Testing a 2-RDM bound against second-order perturbation theory: 10 electrons in 8 orbitals of diazomethane with its C–H4 and C–H5 bonds stretched to 1.70 Å

Diazomethane (CH₂N₂, SMILES C=[N+]=[N-], with its heavy atoms numbered from the left), with its C–H4 and C–H5 bonds stretched from 1.07 to 1.70 Å. Bond lengths in Å: C–N2 1.25; N2–N3 1.13. We keep 10 electrons in 8 localized RHF/cc-pVDZ orbitals, and freeze the other 12. Filled in the mean field: 1 = sp(N3), 2 = σ(C–H4), 3 = σ(C–H5), 4 = π(N2–N3), 5 = π(C–N2). Empty: 6 = π*(C–N2–N3), 7 = σ*(C–H4), 8 = σ*(C–H5).

H = Σ h_pq E_pq + ½ Σ (pq|rs)(E_pq E_rs − δ_qr E_ps), where E_pq = a_p†a_q + b_p†b_q, and a and b annihilate up and down electrons. Our bounds are for this finite model, defined by these rounded integrals, with h_pq = h_qp, (pq|rs) = (qp|rs) = (rs|pq) and all others zero. Repulsion integrals under 12 were replaced by their mean field. All energies are in millihartree.
h11 = −3681, h22 = −3093, h33 = −3093, h44 = −3590, h55 = −3477, h66 = −3246, h77 = −2730, h88 = −2730, h12 = −6, h13 = −6, h23 = −190, h27 = −491, h28 = −24, h37 = −24, h38 = −491, h45 = −120, h46 = −16, h56 = 64, h78 = 59
(11|11) = 768, (11|22) = 164, (11|33) = 164, (11|44) = 558, (11|55) = 243, (11|66) = 385, (11|77) = 162, (11|88) = 162, (22|22) = 525, (22|33) = 314, (22|44) = 207, (22|55) = 352, (22|66) = 307, (22|77) = 516, (22|88) = 317, (33|33) = 525, (33|44) = 207, (33|55) = 352, (33|66) = 307, (33|77) = 317, (33|88) = 516, (44|44) = 579, (44|55) = 328, (44|66) = 446, (44|77) = 207, (44|88) = 207, (55|55) = 507, (55|66) = 462, (55|77) = 358, (55|88) = 358, (66|66) = 504, (66|77) = 312, (66|88) = 312, (77|77) = 548, (77|88) = 323, (88|88) = 548
(14|14) = 70, (16|16) = 35, (23|23) = 18, (25|25) = 20, (26|26) = 16, (27|27) = 155, (28|28) = 21, (35|35) = 20, (36|36) = 16, (37|37) = 21, (38|38) = 155, (45|45) = 31, (46|46) = 114, (56|56) = 124, (57|57) = 13, (58|58) = 13, (67|67) = 12, (68|68) = 12, (78|78) = 21
(11|27) = 22, (11|38) = 22, (11|46) = 164, (11|56) = −75, (11|78) = −14, (22|23) = 27, (22|27) = 22, (22|28) = −27, (22|37) = 41, (22|38) = 82, (22|45) = −25, (22|46) = −58, (22|56) = 72, (33|23) = 27, (33|27) = 82, (33|28) = 41, (33|37) = −27, (33|38) = 22, (33|45) = −25, (33|46) = −58, (33|56) = 72, (44|27) = 37, (44|38) = 37, (44|45) = 37, (44|46) = 98, (44|56) = −93, (44|78) = −21, (55|23) = 26, (55|27) = 100, (55|38) = 100, (55|45) = 16, (55|46) = −93, (55|78) = −40, (66|23) = 20, (66|27) = 83, (66|38) = 83, (66|45) = 36, (66|46) = −34, (66|56) = −60, (66|78) = −34, (77|23) = 19, (77|28) = −30, (77|37) = 38, (77|38) = 89, (77|45) = −23, (77|46) = −61, (77|56) = 70, (77|78) = −12, (88|23) = 19, (88|27) = 89, (88|28) = 38, (88|37) = −30, (88|45) = −23, (88|46) = −61, (88|56) = 70, (88|78) = −12
(14|16) = 48, (23|27) = 31, (23|38) = 31, (23|56) = 19, (25|26) = 17, (25|35) = 12, (25|57) = 14, (25|67) = 13, (26|57) = 12, (26|67) = 12, (27|38) = 38, (27|46) = −24, (27|56) = 34, (27|78) = −28, (35|36) = 17, (35|58) = 14, (35|68) = 13, (36|58) = 12, (36|68) = 12, (38|46) = −24, (38|56) = 34, (38|78) = −28, (45|46) = −16, (45|56) = −58

To see why a bound on the energy E of the lowest singlet is loose, we weaken the correlation. Let F = Σ ε_p n_p, where ε is the diagonal of the Fock matrix, and replace H by F + λ(H − F). Does the bound get the energy right to second order in λ, and which conditions make it do so? The variational 2-RDM (two-electron reduced density matrix) lower bound, or bootstrap, is a semidefinite program. Its unknowns are the one- and two-body moments (expectation values), and it minimizes ⟨H⟩ under conditions that the true state meets. The moments that it finds, the minimizer, need not be those of any state. They can be taken real, and averaged over spin rotations and the changes of orbitals' signs that leave H unchanged. We start with the sum rules ⟨N⟩ = 10, ⟨E_pq N⟩ = 10⟨E_pq⟩ and ⟨S²⟩ = 0, and with ⟨O†O⟩ ≥ 0 for every O that removes two electrons (the P condition), adds two (Q) or moves one (G). At each step we try further conditions, shortlist them by their results, and from that list keep the cheapest that gains at least two thirds as much as the best, as λ → 0 when we aim at weak coupling and otherwise at λ = 1.

For orbital 1, say, α1 = a1†a1, β1 = b1†b1, α1′ = 1 − α1, n1 = E11, m1 = 2 − n1, S1 is its spin, and z1, s1 and d1 project on zero, single and double occupation. A configuration lists the number of electrons in each orbital. The upper bound comes from a trial state, here the lowest singlet eigenvector, at −19828.979. Its main configurations, with their weights rounded down, are 22222000 88.3%, 20222020 3.3%, 22022002 3.3%, 22220200 1.5%, 22202200 1.0%, 21221110 0.31%. Numbers are computed in floating point unless they are called proved. Proved bounds are rounded outwards. Unproved energies and gains can be off by 1 in their last digit, as we round them so that they add up. Working uses the printed numbers, an expectation value given without working uses the unrounded moments, and a 0 may be a small number rounded.

The ε_p = h_pp + Σ_i [2(pp|ii) − (pi|pi)], summed over filled i, are −725, −532, −532, −512, −491, 263, 201 and 201. The mean-field determinant has ⟨H⟩ = −19726.
Second-order perturbation theory lowers the energy by λ² times the sum over excitations of a squared matrix element divided by the rise in F. That is 155²/1466 ≈ 16.39 for 22→77, 155²/1466 ≈ 16.39 for 33→88, 124²/1508 ≈ 10.20 for 55→66, 114²/1550 ≈ 8.38 for 44→66, 4·38²/1466 ≈ 3.94 for 23→78, 4(12² − 12·34 + 34²)/1487 ≈ 2.40 for 25→67, 4(12² − 12·34 + 34²)/1487 ≈ 2.40 for 35→68, 4·24²/1508 ≈ 1.53 for 24→67 and 3.34 for the rest, which add up to 64.97.

At λ = 1, ½ and ¼, the lowest singlet's energy less the determinant's, divided by λ², is −102.979, −77.857 and −70.572. The gaps that P, Q and G leave, divided by λ², are 10.043, 4.671 and 3.544. Their limit as λ → 0 comes from another semidefinite program, for the first- and second-order changes in the moments, and is 2.982. It isn't zero, so P, Q and G get even the second-order energy wrong.

Step 1. We aim at weak coupling, and look at λ = ¼, with the lowest eigenvector there as the trial state. We show a few of the moments, rounded, in units of 10⁻⁶. We mostly pick ones that differ a lot from the trial state's, or that a test below depends on.
moment | meaning | trial state | minimizer
z2 | σ(C–H4) empty | 891 | 992
m2n8 | holes in σ(C–H4) times electrons in σ*(C–H5) | 219 | 813
m3n7 | holes in σ(C–H5) times electrons in σ*(C–H4) | 219 | 813
n6n7 | electrons in π*(C–N2–N3) times electrons in σ*(C–H4) | 183 | 1067
n6n8 | electrons in π*(C–N2–N3) times electrons in σ*(C–H5) | 183 | 1067
S2·S6 | spin correlation of σ(C–H4) and π*(C–N2–N3) | 27 | 114
E65² | a pair from π(C–N2) to π*(C–N2–N3) | −44872 | −47017
Against the trial state, the minimizer changes the terms of H that move no electrons by +0.243. Among the others, it saves most on moving a pair from π(C–N2) to π*(C–N2–N3) (−0.066), then two electrons from σ(C–H4) and π(C–N2) to π*(C–N2–N3) and σ*(C–H4) (−0.057), then two electrons from σ(C–H5) and π(C–N2) to π*(C–N2–N3) and σ*(C–H5) (−0.057).
With K = n6 + n7 + n8 electrons excited, ⟨K(K − 1)⟩/⟨K⟩ would be 1 for double excitations alone. It is 1.00 in the trial state and 1.78 in the minimizer, whose excitations come in larger bunches.

To leading order, a double excitation's probability is the square of its amplitude, the moment that moves two electrons from given filled to given empty spin orbitals. So the sum of those squares, divided by half the number of excited electrons, should be at most 1 to that order. It is 0.998 in the trial state and 1.082 in the minimizer, which gets more amplitude than it pays for in excited electrons.

To find the numbered tests, we scan thousands of simple inequalities at the minimizer, and pick a few that it breaks, favouring short ones with a large estimated gain.

(1) An odd number of electrons in σ(C–H4), σ(C–H5), σ*(C–H4) and σ*(C–H5) leaves a net spin. With Y = m2 + m3 − n7 − n8 + 1 and T = S2 + S3 + S7 + S8, Y + 2Tz is odd, so its square is at least 1, and averaging over rotations gives 3Y² + 4T² ≥ 3.
⟨Y²⟩ = ⟨1 + 3 m2 + 3 m3 − n7 − n8 + 2 z2 + 2 z3 + 2 d7 + 2 d8 + 2 m2m3 − 2 m2n7 − 2 m2n8 − 2 m3n7 − 2 m3n8 + 2 n7n8⟩ = 1000000 + 3(2226) + 3(2226) − 2314 − 2314 + 2(992) + 2(992) + 2(1003) + 2(1003) + 2(569) − 2(4190) − 2(813) − 2(813) − 2(4190) + 2(939) = 999712
⟨T²⟩ = ⟨¾ s2 + ¾ s3 + ¾ s7 + ¾ s8 + 2 S2·S3 + 2 S2·S7 + 2 S2·S8 + 2 S3·S7 + 2 S3·S8 + 2 S7·S8⟩ = ¾(241) + ¾(241) + ¾(308) + ¾(308) + 2(126) + 2(−192) + 2(−123) + 2(−123) + 2(−192) + 2(128) = 71.5
⟨3Y² + 4T² − 3⟩ = 3(999712) + 4(71.5) − 3000000 = −578, which is impossible. The trial state gives 598.

(2) W = S2·S7 − S2·S6 vanishes unless σ(C–H4) has an unpaired electron. If only orbital 7 has one too, W ≥ −¾, and if only 6 has, W ≥ −¼. If both have, W is 0 in the quartet and ±½√3 in the doublets. So, rounding down, W ≥ −⅞ s2.
⟨⅞ s2 + S2·S7 − S2·S6⟩ = ⅞(241) + (−192) − 114 ≈ −95, which is impossible. The trial state gives 36.

Erdahl's T1 condition is ⟨O†O + OO†⟩ ≥ 0 for any sum O of products of three annihilators. The three-body terms cancel. T2 is like T1, but for products of a creator followed by two annihilators. T2′ extends T2 by letting each of its two squares add its own single annihilators, on any of the same orbitals, to O. Braces limit O to some orbitals. Three sets in braces give the orbitals for each of O's three factors. Doublet or quartet limits O to that spin. We can ask that a few orbitals have a positive reduced density matrix, with only the electron numbers and spins that the other orbitals can complete. Its higher moments are new unknowns, shared with any other condition on those orbitals.
A condition's cost is its number of Lagrange multipliers: one for an equation or inequality, and r(r + 1)/2 for each spin block with r rows, which makes 6304 for P, Q and G.
Several candidates are chosen in advance, with each factor on all the filled or all the empty orbitals. They include two blocks of T2′ that we already expect, together, to get the second order right. To search for good orbitals for another condition, we estimate the gains of many choices at the λ that we look at, solve with up to three of the most promising, and list the best at that λ. Other candidates may just take the orbitals of a numbered test. In all we solve with 16 conditions, and list 13.
condition | cost | gap/λ² at 1 | at ½ | at ¼ | as λ → 0
(2) for every choice of orbitals | 336 | 10.041 | 4.475 | 3.399 | 2.841
density matrix of {2,3,7,8} | 902 | 6.678 | 2.950 | 2.203 | 1.827
density matrix of {2,5,6,7} | 902 | 9.177 | 3.410 | 2.396 | 1.893
T1 on {1,2,3,4,5}{6,7,8}{6,7,8} | 1155 | 9.085 | 3.403 | 2.471 | 2.135
T2 on {1,2,3,4,5}†{6,7,8}{6,7,8} | 1155 | 10.043 | 4.671 | 3.544 | 2.982
quartet T1 | 1596 | 8.861 | 4.495 | 3.491 | 2.980
T2′ on {1,2,3,4,5}†{6,7,8}{6,7,8} | 2011 | 9.641 | 2.562 | 1.071 | 0.064
T2′ on {2,3,7,8}†{2,7,8}{3,7,8} | 2380 | 8.434 | 3.611 | 2.789 | 2.344
T2′ on {2,5,6,7} | 2928 | 9.424 | 3.740 | 2.674 | 2.141
T1 on {1,2,3,4,5}{1,2,3,4,5}{6,7,8} | 3315 | 8.223 | 3.436 | 2.585 | 2.254
T2′ on {6,7,8}†{1,2,3,4,5}{1,2,3,4,5} | 4651 | 8.258 | 2.356 | 0.987 | 0.056
doublet T1 on {2,4,6,7,8}{3,4,6,7,8}{3,5,6,7,8} | 4851 | 5.886 | 1.615 | 1.291 | 1.248
T2′ on {1,2,3,4,5}†{6,7,8}{6,7,8} plus T2′ on {6,7,8}†{1,2,3,4,5}{1,2,3,4,5} | 6662 | 7.888 | 2.069 | 0.841 | 0.000
The cheapest that gets the second order right, to these digits, is T2′ on {1,2,3,4,5}†{6,7,8}{6,7,8} plus T2′ on {6,7,8}†{1,2,3,4,5}{1,2,3,4,5}. We keep T2′ on {1,2,3,4,5}†{6,7,8}{6,7,8}.

Step 2. We aim at weak coupling, and look at λ = ¼, with the lowest eigenvector there as the trial state.
moment | meaning | trial state | minimizer
n6 | electrons in π*(C–N2–N3) | 2208 | 2129
m2n8 | holes in σ(C–H4) times electrons in σ*(C–H5) | 219 | 985
n6n7 | electrons in π*(C–N2–N3) times electrons in σ*(C–H4) | 183 | 1428
n6n8 | electrons in π*(C–N2–N3) times electrons in σ*(C–H5) | 183 | 1428
E72² | a pair from σ(C–H4) to σ*(C–H4) | −59033 | −59557
⟨K(K − 1)⟩/⟨K⟩ is 2.00, against 1.00 in the trial state.

The ratio of squared amplitudes to excited pairs is now 0.998.

(3) This tests the amplitude for moving an electron from π(N2–N3) to π(C–N2) with the T2 operators u = b6†a4a6 and v = b6†a5a6, writing (u,v) for ⟨u†v + vu†⟩.
(u,u) = ⟨α4α6β6′ + α4′α6′β6⟩ = ⟨½ n6 − d6 + ⅔ S4·S6⟩ = ½(2129) − 945 + ⅔(−102) = 51.5
(v,v) = ⟨α5α6β6′ + α5′α6′β6⟩ = ⟨½ n6 − d6 + ⅔ S5·S6⟩ = ½(2129) − 945 + ⅔(−120) = 39.5
(u,v) = ⟨a5†a4α6 − a5†a4β6⟩ = ⟨−⅙ E54n6 − ⅓ E64E56⟩ = −⅙(328) − ⅓(−380) = 72
For O = u − v, (O,O) = 51.5 + 39.5 − 2(72) = −53, which is impossible. The trial state gives 48.

(4) X = n7 + n8 − m2 − m3, the electrons in σ(C–H4), σ(C–H5), σ*(C–H4) and σ*(C–H5) less 4, takes integer values, so X² ≥ X.
⟨X⟩ = ⟨n7 + n8 − m2 − m3⟩ = 2265 + 2265 − 2188 − 2188 = 154
⟨X²⟩ = ⟨m2 + m3 + n7 + n8 + 2 z2 + 2 z3 + 2 d7 + 2 d8 + 2 m2m3 − 2 m2n7 − 2 m2n8 − 2 m3n7 − 2 m3n8 + 2 n7n8⟩ = 2188 + 2188 + 2265 + 2265 + 2(926) + 2(926) + 2(943) + 2(943) + 2(857) − 2(4026) − 2(985) − 2(985) − 2(4026) + 2(986) = 24
⟨½X(X − 1)⟩ = ½(24) − ½(154) = −65, which is impossible. The trial state gives 48.

We solve with 11 conditions, and list 8.
condition | cost | gap/λ² at 1 | at ½ | at ¼ | as λ → 0
density matrix of {4,5,6} | 105 | 7.991 | 2.337 | 0.961 | 0.029
density matrix of {2,3,7,8} | 902 | 6.260 | 1.530 | 0.642 | 0.064
T1 on {1,2,3,4,5}{1,2,3,4,5}{6,7,8} | 3315 | 7.575 | 2.144 | 0.910 | 0.064
T2′ on {6,7,8}†{1,2,3,4,5}{1,2,3,4,5} | 4651 | 7.888 | 2.069 | 0.841 | 0.000
doublet T2 on {2,3,4,5,6}†{2,5,6,7}{4,5,6,7} | 6670 | 8.354 | 2.081 | 0.856 | 0.057
T1 on {2,3,4,5,6,7,8} | 6958 | 4.079 | 0.968 | 0.437 | 0.064
T2′ on {2,3,5,6,7,8}†{7,8}{2,3,5,6} | 7062 | 7.462 | 1.584 | 0.606 | 0.064
quartet T2 on {2,4,5,6,7,8}†{2,4,5,6,7,8}{3,4,5,6,7,8} | 8001 | 4.579 | 0.969 | 0.371 | 0.020
The cheapest that gets the second order right, to these digits, is T2′ on {6,7,8}†{1,2,3,4,5}{1,2,3,4,5}. We keep T2′ on {6,7,8}†{1,2,3,4,5}{1,2,3,4,5}.

Step 3. We aim at full strength, and look at λ = 1. The unit is now 10⁻⁴.
moment | meaning | trial state | minimizer
m4n6 | holes in π(N2–N3) times electrons in π*(C–N2–N3) | 540 | 741
m5n6 | holes in π(C–N2) times electrons in π*(C–N2–N3) | 791 | 1082
n6n7 | electrons in π*(C–N2–N3) times electrons in σ*(C–H4) | 110 | 488
n6n8 | electrons in π*(C–N2–N3) times electrons in σ*(C–H5) | 110 | 488
E54 | an electron from π(N2–N3) to π(C–N2) | 188 | 299
Against the trial state, the minimizer changes the terms of H that move no electrons by +22.63. Among the others, it saves most on moving an electron from π(N2–N3) to π(C–N2) (−3.42), then an electron from π(C–N2) to π*(C–N2–N3) (−2.86), then an electron from σ*(C–H4) to σ*(C–H5) (−2.37).
⟨K(K − 1)⟩/⟨K⟩ is 1.79, against 1.15 in the trial state.

(5) An odd number of electrons in π(N2–N3), π(C–N2) and π*(C–N2–N3) leaves a net spin. With Y = m4 + m5 − n6 − 1 and T = 2 S1 − S4 − S5 − S6, Y + 2Tz is odd, so 3Y² + 4T² ≥ 3.
⟨Y²⟩ = ⟨1 − m4 − m5 + 3 n6 + 2 z4 + 2 z5 + 2 d6 + 2 m4m5 − 2 m4n6 − 2 m5n6⟩ = 10000 − 437 − 642 + 3(855) + 2(143) + 2(238) + 2(371) + 2(147) − 2(741) − 2(1082) = 9638
⟨T²⟩ = ⟨3 s1 + ¾ s4 + ¾ s5 + ¾ s6 − 4 S1·S4 − 4 S1·S5 − 4 S1·S6 + 2 S4·S5 + 2 S4·S6 + 2 S5·S6⟩ = 3(0) + ¾(150) + ¾(166) + ¾(114) − 4(0) − 4(0) − 4(0) + 2(−42) + 2(−20) + 2(−20) = 158.5
⟨3Y² + 4T² − 3⟩ = 3(9638) + 4(158.5) − 30000 = −452, which is impossible. The trial state gives 461. Mixing in 452/913 ≈ 50% of the trial state would repair it, so alone it can close at most that much of the gap.

(6) X = 2 m1 + m4 + m5 − n6 takes integer values, so X² ≥ X.
⟨X⟩ = ⟨2 m1 + m4 + m5 − n6⟩ = 2(6) + 437 + 642 − 855 = 236
⟨X²⟩ = ⟨4 m1 + m4 + m5 + n6 + 8 z1 + 2 z4 + 2 z5 + 2 d6 + 4 m1m4 + 4 m1m5 − 4 m1n6 + 2 m4m5 − 2 m4n6 − 2 m5n6⟩ = 4(6) + 437 + 642 + 855 + 8(3) + 2(143) + 2(238) + 2(371) + 4(0) + 4(2) − 4(11) + 2(147) − 2(741) − 2(1082) = 98
⟨½X(X − 1)⟩ = ½(98) − ½(236) = −69, which is impossible. The trial state gives 8.8.

We solve with 8 conditions, and list 7.
condition | cost | gap/λ² at 1 | at ½ | at ¼ | as λ → 0
(5) alone | 1 | 7.811 | 2.069 | 0.841 | 0.000
(6) alone | 1 | 7.676 | 2.069 | 0.841 | 0.000
density matrix of {2,3,7,8} | 902 | 5.624 | 1.380 | 0.559 | 0.000
T1 on {1,2,3,4,5}{1,2,3,4,5}{6,7,8} | 3315 | 6.949 | 1.564 | 0.602 | 0.000
T2 on {6,7,8}†{1,2,3,4,5}{6,7,8} | 5130 | 7.175 | 1.537 | 0.584 | 0.000
T2 on {2,3,5,6,7} | 9150 | 6.781 | 1.618 | 0.652 | 0.000
quartet T2 on {2,3,4,5,6,7,8} | 10878 | 3.713 | 0.632 | 0.246 | 0.000
We keep quartet T2 on {2,3,4,5,6,7,8}.

Step 4. We aim at full strength, and look at λ = 1.
moment | meaning | trial state | minimizer
m5 | holes in π(C–N2) | 435 | 555
n7 | electrons in σ*(C–H4) | 844 | 964
m4n6 | holes in π(N2–N3) times electrons in π*(C–N2–N3) | 540 | 639
m5n6 | holes in π(C–N2) times electrons in π*(C–N2–N3) | 791 | 914
E54 | an electron from π(N2–N3) to π(C–N2) | 188 | 262
Against the trial state, the minimizer changes the terms of H that move no electrons by +11.40. Among the others, it saves most on moving an electron from π(N2–N3) to π(C–N2) (−2.41), then an electron from σ*(C–H4) to σ*(C–H5) (−1.43), then an electron from π(C–N2) to π*(C–N2–N3) (−1.23).
⟨K(K − 1)⟩/⟨K⟩ is 1.36, against 1.15 in the trial state.

(7) X = m4 + m5 − m1 − n6 takes integer values, so X² ≥ X.
⟨X⟩ = ⟨m4 + m5 − m1 − n6⟩ = 372 + 555 − 6 − 785 = 136
⟨X²⟩ = ⟨m1 + m4 + m5 + n6 + 2 z1 + 2 z4 + 2 z5 + 2 d6 − 2 m1m4 − 2 m1m5 + 2 m1n6 + 2 m4m5 − 2 m4n6 − 2 m5n6⟩ = 6 + 372 + 555 + 785 + 2(3) + 2(131) + 2(198) + 2(317) − 2(0) − 2(3) + 2(12) + 2(77) − 2(639) − 2(914) = 82
⟨½X(X − 1)⟩ = ½(82) − ½(136) = −27, which is impossible. The trial state gives 32.

condition | cost | gap/λ² at 1 | at ½ | at ¼ | as λ → 0
density matrix of {1,4,5,6} | 902 | 3.004 | 0.627 | 0.245 | 0.000
T1 on {1,2,3,4,5}{6,7,8}{6,7,8} | 1155 | 3.601 | 0.561 | 0.195 | 0.000
quartet T1 | 1596 | 3.711 | 0.627 | 0.245 | 0.000
T1 on {1,2,3,4,5}{1,2,3,4,5}{6,7,8} | 3315 | 3.707 | 0.583 | 0.180 | 0.000
T2 on {6,7,8}†{1,2,3,4,5}{6,7,8} | 5130 | 3.713 | 0.632 | 0.246 | 0.000
T2 on {2,3,5,7,8} | 9150 | 3.462 | 0.588 | 0.225 | 0.000
T2 on {2,3,4,5,7,8}†{2,3,7,8}{2,3,5,6,7,8} | 22098 | 2.878 | 0.555 | 0.227 | 0.000
We keep the density matrix of {1,4,5,6}.

At λ = 1 the gap is now 3.004, and the error in the second-order energy has gone from 2.982 to 0.000. Leaving out each addition in turn would lose 0.007, 0.123, 3.751 and 0.709 at λ = 1. For comparison, P, Q and G would leave 3.984 with all of T1 at a cost of 15792, or 0.377 with all of T2′ at a cost of 164856.

For the conditions that we kept, the Lagrange multipliers write H as a constant plus terms with nonnegative expectation values (a sum-of-squares certificate, too long to print). Rounding them and the trial state, checking in exact arithmetic and rounding the result outwards proves −19831.984 ≤ E ≤ −19828.979.
Evaluating the certificate in the trial state shows where the remaining gap is, rounded so as to add up: 0.131 in P, 0.253 in Q, 1.292 in G, 0.028 in T2′ on {1,2,3,4,5}†{6,7,8}{6,7,8}, 0.156 in T2′ on {6,7,8}†{1,2,3,4,5}{1,2,3,4,5}, 1.000 in quartet T2 on {2,3,4,5,6,7,8} and 0.144 in the density matrix of {1,4,5,6}.